Gap at charge neutrality in the continuum model of graphene twisted by 0.9°, with a sublattice mass

Write wave vectors in the basis of two unit moiré reciprocal vectors, the second 60° anticlockwise of the first, so that G has integer entries and K = (1/3, 1/3). In one valley and in meV, layer 1 has 270 σ·p + 30 σz with p = k + G + K, and layer 2 has 270 σ·p with p = k + G − K. Tunnelling from 2 to 1 is T = Σ (70 + 110 σ·n) exp(iq·r), over q = (−1/3, −1/3), (2/3, −1/3), (−1/3, 2/3), where n is q's direction turned anticlockwise by 90°. Number the bands in order as …, −1, 1, …, continuing from the bare cones. Bound Δ = min E₁(k) − max E₋₁(k).

Bounds, including those on ‖W‖ and |k| below, are rounded outwards (lower ones down, upper ones up). Percentages and bounds on Δ come from the printed numbers.

T is 70 times one sum of three phases on its diagonal, and 110 times two others off it, and the three sums' squared sizes add up to 9. So W, which is all of H but the kinetic term, has ‖W‖ ≤ 3√(70² + 110²) + 30 ≤ 422.

H has no lowest level, so a truncated matrix A gives no bound by itself. In the window |E| < 27, and for |k| ≤ 0.578, an omitted wave keeps a margin d = 270(|G ± K| − 0.578) − 422 − 27. If every d is positive, the omitted block of H − E has an inverse between ±1/d, even while W is being switched on. So by the Schur complement, with N states kept, bands −1 and 1 lie between levels N/2 and N/2 + 1 of A − R and the same levels of A + R, where R = Σ W|p⟩⟨p|W/d over the omitted states. A bound counts only if it falls inside the window. Where a coarse search puts the edges:

states | least d | E₋₁ at K′, in A | certified | E₁ at K′, in A | certified
24 | 270(√(7/3) − 0.578) − 449 ≈ −192.6 | −6.569 | no bound | 6.569 | no bound
48 | 270(√(13/3) − 0.578) − 449 ≈ −43.0 | −5.235 | no bound | 5.235 | no bound
108 | 270(√(25/3) − 0.578) − 449 ≈ 174.4 | −4.682 | [−5.5, −4.0] | 4.682 | [4.0, 5.5]
168 | 270(√(37/3) − 0.578) − 449 ≈ 343.1 | −4.672 | [−4.691, −4.654] | 4.672 | [4.654, 4.691]
276 | 270(√(61/3) − 0.578) − 449 ≈ 612.4 | −4.6718 | [−4.6718, −4.6717] | 4.6718 | [4.6717, 4.6718]

In A, E₋₁ is too low with 24, 48 or 108 states, and E₁ is too high with 24, 48 or 108 states. Threefold rotations leave 1/3 of the zone, a polygon with corners Γ = (0, 0), M′ = (1/2, −1/2), M = (0, 1/2), K′ = (2/3, −1/3) and K = (1/3, 1/3).

k | bare cones | E₋₁ | E₁
Γ | −155.9, 155.9 | [−23.43, −23.42] | [23.42, 23.43]
M′ | −77.9, 77.9 | [−7.18, −7.17] | [7.17, 7.18]
K | 0, 0 | [−6.16, −6.15] | [6.15, 6.16]
K′ | 0, 0 | [−4.68, −4.67] | [4.67, 4.68]

A is affine in k. On a triangle, the top Ritz value of A + R in the centre's states up to band −1 is convex, and so greatest at a corner. Six triangles give E₋₁ ≤ 8.87:

corners | top Ritz value there
Γ, M, K | 7.05, −2.27, 4.88
Γ, (1/3, −1/6), (1/6, 1/6) | −10.19, 0.47, −1.46
Γ, M′, K′ | 8.87, −1.97, 6.36
(1/6, 1/6), (1/3, −1/6), K | −5.30, 6.52, 2.72
(1/3, −1/6), (1/2, 0), K | 5.36, −5.81, 4.33
(1/3, −1/6), K′, (1/2, 0) | −1.16, 0.35, −2.27

For E₁, add to A − R a large multiple of the projector on the centre's states up to band −1. By its rank, the least eigenvalue is still at most the level that bounds E₁. That is concave, and so least at a corner. Six triangles give E₁ ≥ −11.57:

corners | least eigenvalue there
Γ, M, K | −10.30, 0.71, −2.79
Γ, (1/3, −1/6), (1/6, 1/6) | 11.96, −1.97, −0.18
Γ, M′, K′ | −11.57, 1.16, −5.17
(1/6, 1/6), (1/3, −1/6), K | 6.02, −4.80, −4.96
(1/3, −1/6), (1/2, 0), K | −3.40, 5.96, −6.32
(1/3, −1/6), K′, (1/2, 0) | 2.28, −0.55, 2.45

Conversely, E₋₁ ≥ −4.671780 at K′ and E₁ ≤ 4.671780 there too, so Δ ≤ 9.343560. The slack is the distance to that, as a share of its size. Now bisect the worst cell repeatedly, each half keeping its parent's bound if that is better.

triangles | max E₋₁ ≤ | min E₁ ≥ | Δ ≥ | slack | time
6 + 6 | 8.87 | −11.57 | −20.44 | 319% | 1.9 s
24 + 24 | −1.37 | 1.36 | 2.73 | 71% | 8.1 s
100 + 100 | −4.52 | 4.46 | 8.98 | 3.9% | 35 s
400 + 400 | −4.671740 | 4.671739 | 9.343479 | 0.00087% | 140 s

So 9.343479 ≤ Δ ≤ 9.343560 meV. Discarding the cells whose bounds rule them out puts the maximum within 0.0046 of K′ and the minimum within 0.0046 of K′, up to symmetry.